Two-electron density-matrix bounds for MgAlH₂, (5e, 8o)

The model geometry is planar C2v, with these bond lengths in Å: Mg–Al 2.85; each Al–H 1.61. Angle: H1–Al–H2 114°. H is the Coulomb Hamiltonian of 5 electrons in the 8 natural orbitals of a ²A₁ CASSCF/cc-pVDZ solution, with 11 inner orbitals (7 a₁, 2 b₁, 2 b₂) kept full. This finite model is defined by its integrals in double precision, and its lower bounds say nothing about the continuum.

Orbitals (C2v labels; main atomic weights; outer means beyond the valence shells):
1 (a₁): σ(Al–H); H 1s 53%, Al 3s 26%
2 (b₂): σ(Al–H); H 1s 61%, Al 3p 38%
3 (a₁): on Mg; Mg 3s 52%, Mg 3p 28%
4 (a₁): σ*(Al–H); H 1s 44%, Al 3s 31%
5 (b₂): σ*(Al–H); Al 3p 56%, H 1s 36%
6 (b₁): partly outer Al p
7 (b₂): outer
8 (b₁): outer H p

The determinant Φ with occupations |22100000⟩ and unpaired spins up lies at −442.6472 hartree. E is H's lowest doublet eigenvalue, in millihartree (mEh) from there, and −E will be called the correlation energy. How closely does each positivity condition bound E, and what does it forbid?

Energy bounds are rounded outwards (lower ones down, upper ones up). The gaps and percentages that follow come from the printed numbers, and are rounded down where marked ≥.

⟨H⟩ is linear in the one- and two-electron density matrices (the moments), so its minimum under conditions that every state obeys is a lower bound, here certified in interval arithmetic. The minimizing moments are called the optimum. With annihilators a, occupations n = a†a and their total N, ⟨B†B⟩ ≥ 0 for any linear combination B of monomials aa (D), a†a† (Q) or a†a (G). For aaa (T1) or a†aa (T2), the three-electron terms cancel in ⟨B†B + BB†⟩ ≥ 0. With S_z = S = 1/2, the sum rules are ⟨X(N↑ − 3)⟩ = ⟨X(N↓ − 2)⟩ = ⟨XS₊⟩ = 0 for X = 1 or a†a. They fix 3 ↑↑, 6 ↑↓ and 1 ↓↓ electron pairs, and 10, 30 and 15 hole pairs. The 840 distinct moments fill blocks of these sizes.
operators | A₁ | A₂ | B₁ | B₂
D, Q, ΔS_z = 0 | 22 | 12 | 12 | 18
D, Q, ΔS_z = ±1 | 7 | 6 | 6 | 9
G, ΔS_z = 0 | 44 | 24 | 24 | 36
G, ΔS_z = ±1 | 22 | 12 | 12 | 18
T1, ΔS_z = ±1/2 | 60 | 54 | 50 | 60
T1, ΔS_z = ±3/2 | 13 | 18 | 12 | 13
T2, ΔS_z = ±1/2 | 204 | 162 | 166 | 204
T2, ΔS_z = ±3/2 | 60 | 54 | 50 | 60

H couples Φ by V = 119 mEh to a function with occupations |11111000⟩ that lies Δ = 1659 above it, so those two alone reach about Δ/2 − √(V² + Δ²/4) = −8.5. Full CI (258 ²A₁ functions) gives a state Ψ with the leading weights |22100000⟩ 0.974, |11111000⟩ 0.0090, |20120000⟩ 0.0048, |02120000⟩ 0.0030, |20102000⟩ 0.0026, |02100200⟩ 0.0022 and occupations 1.976, 1.972, 1.000, 0.026, 0.017, 0.005, 0.003, 0.000. Ψ proves E ≤ −34.7949 and is numerically exact, so a lower bound's gap to that is its own slack. Among cheaper upper bounds, CISD (56 functions) gives −34.23, CISDT (155 functions) gives −34.39 and CISDTQ (239 functions) gives −34.7947, with excitations counted by orbital occupations.

In the ladder, Pauli caps each spin orbital at one electron. An eigenvalue is the least value of a condition's mean square over B with coefficients of norm 1, and the last column has those below −10⁻⁵ of the next two conditions, at each optimum.
conditions | E ≥ | gap | gap over −E | seconds | eigenvalues
D | −1229 | 1194.2051 | 3432% | 0.4 | Q −1.5, G −3.8
D+Pauli | −775 | 740.2051 | 2127% | 0.4 | Q −1.0, G −2.1
DQ | −59.1 | 24.3051 | 70% | 0.5 | G −0.070, T1 −0.037
DG | −37.77 | 2.9751 | 8.6% | 0.5 | Q −0.0080, T1 −0.0082
DQG | −37.06 | 2.2651 | 6.5% | 0.8 | T1 −0.0031, T2 −0.0053
DQG+T1 | −35.962 | 1.1671 | 3.4% | 1.3 | T2 −0.0015
DQG+T2 | −34.8190 | 0.0241 | 0.069% | 13 | T1 −0.00001
DQG+T1+T2 | −34.8179 | 0.0230 | 0.066% | 10 | –

D alone lets orbital 2 [σ(Al–H)] hold 2.41 electrons, and Pauli closes 38% of the D gap.

The D+Pauli optimum violates Q, for example on orbitals 1, 2 [σ(Al–H)]. Take B₁ = a†₂↑a†₂↓ and B₂ = a†₁↑a†₁↓.
rounded mean of | Ψ | D+Pauli
B₁†B₁ = (1−n₂↑)(1−n₂↓) = 1 − n₂↑ − n₂↓ + n₂↑n₂↓ | 0.009 | 0.471
B₂†B₂ = (1−n₁↑)(1−n₁↓) = 1 − n₁↑ − n₁↓ + n₁↑n₁↓ | 0.007 | 0.421
B₁†B₂ = a₂↓a₂↑a†₁↑a†₁↓ = a†₁↑a†₁↓a₂↓a₂↑ | 0.007 | −1.340
In the last column the cross term's size exceeds the Cauchy–Schwarz limit √(0.471×0.421) = 0.445. For B = B₁ + B₂, ⟨B†B⟩ = 0.471 + 0.421 − 2×1.340 = −1.788, against 0.030 in Ψ. In all, Q closes 97% of the D+Pauli gap. Imposing this 2×2 block alone gives E ≥ −569, or 29% of the gain from Q. All of Q on these 2 orbitals gives E ≥ −310, or 65% of that gain.

The DQ optimum violates G, for example on orbitals 3 [on Mg] and 6 [partly outer Al p]. For B = a†₃↑a₆↓, B†B = (1−n₃↑)n₆↓ = n₆↓ − n₃↑n₆↓ has the rounded mean 0.000 in Ψ, but −0.016 in that optimum. In all, G closes 91% of the DQ gap. Imposing this inequality alone gives E ≥ −58.7, or 1.8% of the gain from G. All of G on these 2 orbitals gives E ≥ −56.7, or 11% of that gain.

The DG optimum violates Q, for example on orbitals 1, 2 [σ(Al–H)], 4 [σ*(Al–H)] and 6 [partly outer Al p]. Take B₁ = a†₆↑a†₆↓, B₂ = a†₄↑a†₄↓, B₃ = a†₂↑a†₂↓ and B₄ = a†₁↑a†₁↓.
rounded mean of | Ψ | DG
B₁†B₁ = (1−n₆↑)(1−n₆↓) = 1 − n₆↑ − n₆↓ + n₆↑n₆↓ | 0.9974 | 0.9949
B₂†B₂ = (1−n₄↑)(1−n₄↓) = 1 − n₄↑ − n₄↓ + n₄↑n₄↓ | 0.9817 | 0.9825
B₃†B₃ = (1−n₂↑)(1−n₂↓) = 1 − n₂↑ − n₂↓ + n₂↑n₂↓ | 0.0092 | 0.0091
B₄†B₄ = (1−n₁↑)(1−n₁↓) = 1 − n₁↑ − n₁↓ + n₁↑n₁↓ | 0.0070 | 0.0084
B₁†B₂ = a₆↓a₆↑a†₄↑a†₄↓ = a†₄↑a†₄↓a₆↓a₆↑ | 0.0032 | 0.0054
B₁†B₃ = a₆↓a₆↑a†₂↑a†₂↓ = a†₂↑a†₂↓a₆↓a₆↑ | −0.0097 | −0.0201
B₁†B₄ = a₆↓a₆↑a†₁↑a†₁↓ = a†₁↑a†₁↓a₆↓a₆↑ | −0.0469 | −0.0661
B₂†B₃ = a₄↓a₄↑a†₂↑a†₂↓ = a†₂↑a†₂↓a₄↓a₄↑ | −0.0688 | −0.0708
B₂†B₄ = a₄↓a₄↑a†₁↑a†₁↓ = a†₁↑a†₁↓a₄↓a₄↑ | −0.0544 | −0.0600
B₃†B₄ = a₂↓a₂↑a†₁↑a†₁↓ = a†₁↑a†₁↓a₂↓a₂↑ | 0.0067 | 0.0025
For B = B₁ + B₂ + 6B₃ + 10B₄, the last column gives ⟨B†B⟩ = 0.9949 + 0.9825 + 36×0.0091 + 100×0.0084 + 2×0.0054 − 12×0.0201 − 20×0.0661 − 12×0.0708 − 20×0.0600 + 120×0.0025 = −0.1570, against 0.8527 in Ψ. In all, Q closes 24% of the DG gap. Imposing this 4×4 block alone gains next to nothing. All of Q on these 4 orbitals gains next to nothing.

The DQG optimum violates T1, for example on orbitals 1, 2 [σ(Al–H)], 3 [on Mg] and 4, 5 [σ*(Al–H)]. Take B₁ = a₄↑a₃↑a₁↑ and B₂ = a₅↑a₃↑a₂↑ (braces are anticommutators).
rounded mean of | Ψ | DQG
{B₁†, B₁} = n₁↑n₃↑n₄↑ + (1−n₁↑)(1−n₃↑)(1−n₄↑) = 1 − n₁↑ − n₃↑ − n₄↑ + n₁↑n₃↑ + n₁↑n₄↑ + n₃↑n₄↑ | 0.0074 | 0.0060
{B₂†, B₂} = n₂↑n₃↑n₅↑ + (1−n₂↑)(1−n₃↑)(1−n₅↑) | 0.0035 | 0.0020
{B₁†, B₂} = [n₃↑ + (1−n₃↑)]a†₁↑a†₄↑a₅↑a₂↑ = a†₁↑a†₄↑a₅↑a₂↑ | 0.0051 | 0.0043
For B = B₁ − 2B₂, the last column gives ⟨B†B + BB†⟩ = 0.0060 + 4×0.0020 − 4×0.0043 = −0.0032, against 0.0010 in Ψ. In all, T1 closes 48% of the DQG gap. Imposing this 2×2 block alone gives E ≥ −37.02, or 3.6% of the gain from T1. All of T1 on these 5 orbitals gives E ≥ −36.97, or 8.2% of that gain.

The DQG optimum violates T2, for example on orbitals 1, 2 [σ(Al–H)] and 4, 5 [σ*(Al–H)]. Take B₁ = a†₂↑a₅↑a₁↓ and B₂ = a†₁↑a₄↑a₁↓.
rounded mean of | Ψ | DQG
{B₁†, B₁} = n₁↓(1−n₂↑)n₅↑ + (1−n₁↓)n₂↑(1−n₅↑) = n₂↑ − n₁↓n₂↑ + n₁↓n₅↑ − n₂↑n₅↑ | 0.0087 | 0.0071
{B₂†, B₂} = (1−n₁↑)n₁↓n₄↑ + n₁↑(1−n₁↓)(1−n₄↑) | 0.0052 | 0.0015
{B₁†, B₂} = −[n₁↓ + (1−n₁↓)]a†₁↑a†₅↑a₄↑a₂↑ = −a†₁↑a†₅↑a₄↑a₂↑ | −0.0050 | −0.0043
In the last column the cross term's size exceeds the Cauchy–Schwarz limit √(0.0071×0.0015) = 0.0033. For B = B₁ + 2B₂, ⟨B†B + BB†⟩ = 0.0071 + 4×0.0015 − 4×0.0043 = −0.0041, against 0.0095 in Ψ. In all, T2 closes 99% of the DQG gap. Imposing this 2×2 block alone gains next to nothing. All of T2 on these 4 orbitals gives E ≥ −36.625, or 19% of the gain from T2.

The DQG+T1 optimum violates T2, for example on orbitals 2 [σ(Al–H)], 6 [partly outer Al p] and 7 [outer]. Take B₁ = a†₇↓a₆↓a₂↑ and B₂ = a†₆↑a₇↑a₂↑.
rounded mean of | Ψ | DQG+T1
{B₁†, B₁} = n₂↑n₆↓(1−n₇↓) + (1−n₂↑)(1−n₆↓)n₇↓ = n₇↓ + n₂↑n₆↓ − n₂↑n₇↓ − n₆↓n₇↓ | 0.00318 | 0.00273
{B₂†, B₂} = n₂↑(1−n₆↑)n₇↑ + (1−n₂↑)n₆↑(1−n₇↑) | 0.00072 | 0.00053
{B₁†, B₂} = [n₂↑ + (1−n₂↑)]a†₆↑a†₆↓a₇↓a₇↑ = a†₆↑a†₆↓a₇↓a₇↑ | 0.00129 | 0.00159
In the last column the cross term's size exceeds the Cauchy–Schwarz limit √(0.00273×0.00053) = 0.00120. For B = B₁ − 2B₂, ⟨B†B + BB†⟩ = 0.00273 + 4×0.00053 − 4×0.00159 = −0.00151, against 0.00090 in Ψ. In all, T2 closes 98% of the DQG+T1 gap. Imposing this 2×2 block alone gives E ≥ −35.952, or 0.9% of the gain from T2. All of T2 on these 3 orbitals gives E ≥ −35.866, or 8.4% of that gain.

The optima's moments, here and above, are uncertified. In this selection, n with no arrow counts both spins, and S is an orbital's spin.
rounded mean of | Ψ | DQG+T1+T2 | DQG+T1 | DQG | DQ
n₁ | 1.976 | 1.976 | 1.975 | 1.974 | 1.963
n₂ | 1.972 | 1.971 | 1.970 | 1.968 | 1.947
n₃ | 1.000 | 1.000 | 1.000 | 1.000 | 0.987
n₄ | 0.026 | 0.026 | 0.027 | 0.027 | 0.033
n₅ | 0.017 | 0.017 | 0.018 | 0.018 | 0.018
n₆ | 0.005 | 0.005 | 0.006 | 0.008 | 0.036
n₇ | 0.003 | 0.003 | 0.004 | 0.004 | 0.014
n₈ | 0.000 | 0.000 | 0.001 | 0.001 | 0.002
a†₄↑a†₄↓a₂↓a₂↑ | −0.069 | −0.069 | −0.067 | −0.069 | −0.103
a†₄↑a†₄↓a₁↓a₁↑ | −0.054 | −0.054 | −0.057 | −0.060 | −0.078
a†₅↑a†₅↓a₂↓a₂↑ | −0.051 | −0.051 | −0.054 | −0.054 | −0.066
S₁·S₂ | −0.007 | −0.007 | −0.006 | −0.003 | 0.002
S₄·S₅ | −0.007 | −0.007 | −0.006 | −0.006 | −0.008

So −34.8179 ≤ E ≤ −34.7949. CISD provably holds at least 34.23/37.06 ≥ 92.3% of the correlation energy by DQG, and 34.23/34.8179 ≥ 98.3% by DQG+T1+T2.